Magnetization steps of spins 1 on a polyhedron of 12 triangles, 3 quadrilaterals and 1 hexagon

All 13 sites have spin s = 1. H = Σ J Sᵢ·Sⱼ over 27 bonds:
J = 1 on the path 1–2–…–13, 1–3, 1–10, 1–11, 2–4, 2–9, 3–5, 4–9, 5–7, 6–8, 6–9, 7–12, 8–12, 9–13, 10–13, 11–13
Bound the lowest energy E(S) of each total spin. With M the total Sᶻ, which M are provably the ground state's in H − hM?

Bounds on E(S) are rounded outwards (lower ones down, upper ones up), and the largest ε is rounded up. Gaps, steps and percentages come from the printed numbers.

The polarized state has E(13) = 27×1 = 27. A magnon Σ uᵢS⁻ᵢ lowers this by ε if εuᵢ = Σⱼ J sⱼ(uᵢ − uⱼ). Here Σⱼ J sⱼ is 4 on {1…8,10,11,12,13} and 6 on {9}, which leads to ε(ε − 5)³(ε − 6)³(ε² − 5ε + 5)²(ε² − 11ε + 26) = 0. The largest ε is the top root of ε² − 11ε + 26, just under 7.5616. With each spin split into 2s spins 1/2, magnons are bosons whose hard cores and SᶻSᶻ repulsion (J > 0) only raise the energy, so E(13 − k) ≥ 27 − 7.5616k, and ε is the saturation field.

For S = 5, split H − 4M into solvable pieces, whose minima add up to a lower bound. S(A) sums the spins on the sites A, and a ⊗ b → c gives the sizes of two spins and of their sum. M′ is a piece's own M:
  (1/3) S₂·S₄ − (2/3)M′ is least at 1 ⊗ 1 → 1: (1/3)×(−1) − (2/3)×1 = −1; likewise S₆·S₈ and S₁₀·S₁₃
  (1/3) S₉·S(2,4,6,8,10,13) is least at 1 ⊗ 6 → 5: (1/3)×(−7) = −7/3
  (1/2) S(1,2,3)² − 2M′ is least at spin 1: (1/2)×2 − 2×1 = −1; likewise S(1,10,11)², S(3,4,5)², S(5,6,7)², S(7,8,12)² and S(11,12,13)²
  (1/3) S(2,4,9)² − (4/3)M′ is least at spin 1: (1/3)×2 − (4/3)×1 = −2/3; likewise S(6,8,9)² and S(9,10,13)²
Bonds in several pieces get their full J: 2/3 + 1/3 = 1 on 2–4, 2–9 (and bonds equivalent by symmetry). The pieces' fields total 2×2 = 4 on 1, 3, 5, 7, 11, 12; 2 + 4/3 + 2/3 = 4 on 2, 4, 6, 8, 10, 13; 3×4/3 = 4 on 9. Subtract the squares' s(s+1) terms, 24. The sum is −3×1 − 7/3 − 6×1 − 3×2/3 − 24 = −112/3, so at M = S, E(S) ≥ −112/3 + 4S.

A moment bound minimizes ⟨H⟩ requiring only ⟨O†O⟩ ≥ 0 for spin polynomials O of a given degree, and that S² acts as S(S+1) in the moments used. From degree 2 it also uses two facts about a sector's lowest state: ⟨[H, Sᵢ·Sⱼ×Sₖ]⟩ = 0, and ⟨[O, [H, O]]⟩ ≥ 0 for O = Σ c Sᵢ·Sⱼ. At S = 5 the sizes are 17 (<0.1 s) and 566 (0.8 s) moments. Certified bounds on E(S), with the pieces retuned for each S:
S | multiplets | magnons ≥ | pieces ≥ | degree 1 ≥ | degree 2 ≥ | trial ≤
12 | 12 | 19.438 | 18.818 | 6.999 | 19.374 | 19.439
11 | 78 | 11.876 | 12.375 | 0.999 | 12.791 | 13.118
10 | 351 | 4.315 | 6.375 | −4.444 | 6.850 | 7.296
9 | 1209 | −3.247 | 0.375 | −9.222 | 1.494 | 1.920
8 | 3354 | −10.808 | −5.334 | −13.334 | −3.265 | −2.784
7 | 7722 | −18.370 | −9.334 | −16.778 | −7.421 | −6.910
6 | 15,015 | −25.932 | −13.334 | −19.593 | −10.983 | −10.447
5 | 24,882 | −33.493 | −17.334 | −21.944 | −13.924 | −13.546
4 | 35,178 | −41.055 | −20.000 | −23.850 | −16.075 | −15.157
3 | 42,042 | −48.616 | −22.000 | −25.310 | −17.745 | −16.541
2 | 41,262 | −56.178 | −24.000 | −26.321 | −18.959 | −17.768
1 | 30,537 | −63.740 | −26.000 | −26.879 | −19.710 | −18.497
0 | 11,298 | −71.301 | −27.000 | −26.865 | −20.002 | −18.806

Relative to the spectrum's width, about 27 + 18.806 = 45.806, the worst gaps to the trial energies are 115% for magnons (at S = 0), 18% for pieces (at S = 0), 27% for degree 1 (at S = 12) and 2.6% for degree 2 (at S = 1).

M = S is lowest wherever its trial energy − hS is below the lower bound − hS′ of every other spin S′. That proves these steps below saturation:
  M = 5 between h = −13.546 + 16.075 = 2.529 and −10.983 + 13.546 = 2.563
  M = 11 between h = 13.118 − 6.85 = 6.268 and 19.438 − 13.118 = 6.32
  M = 12 between h = 19.439 − 12.791 = 6.648 and 27 − 19.439 = 7.561
The widest of these, at 12/13 of the full M, spans 12% of the saturation field. The table leaves M = 0, 1, 2, 3, 4, 6, 7, 8, 9 and 10 undecided.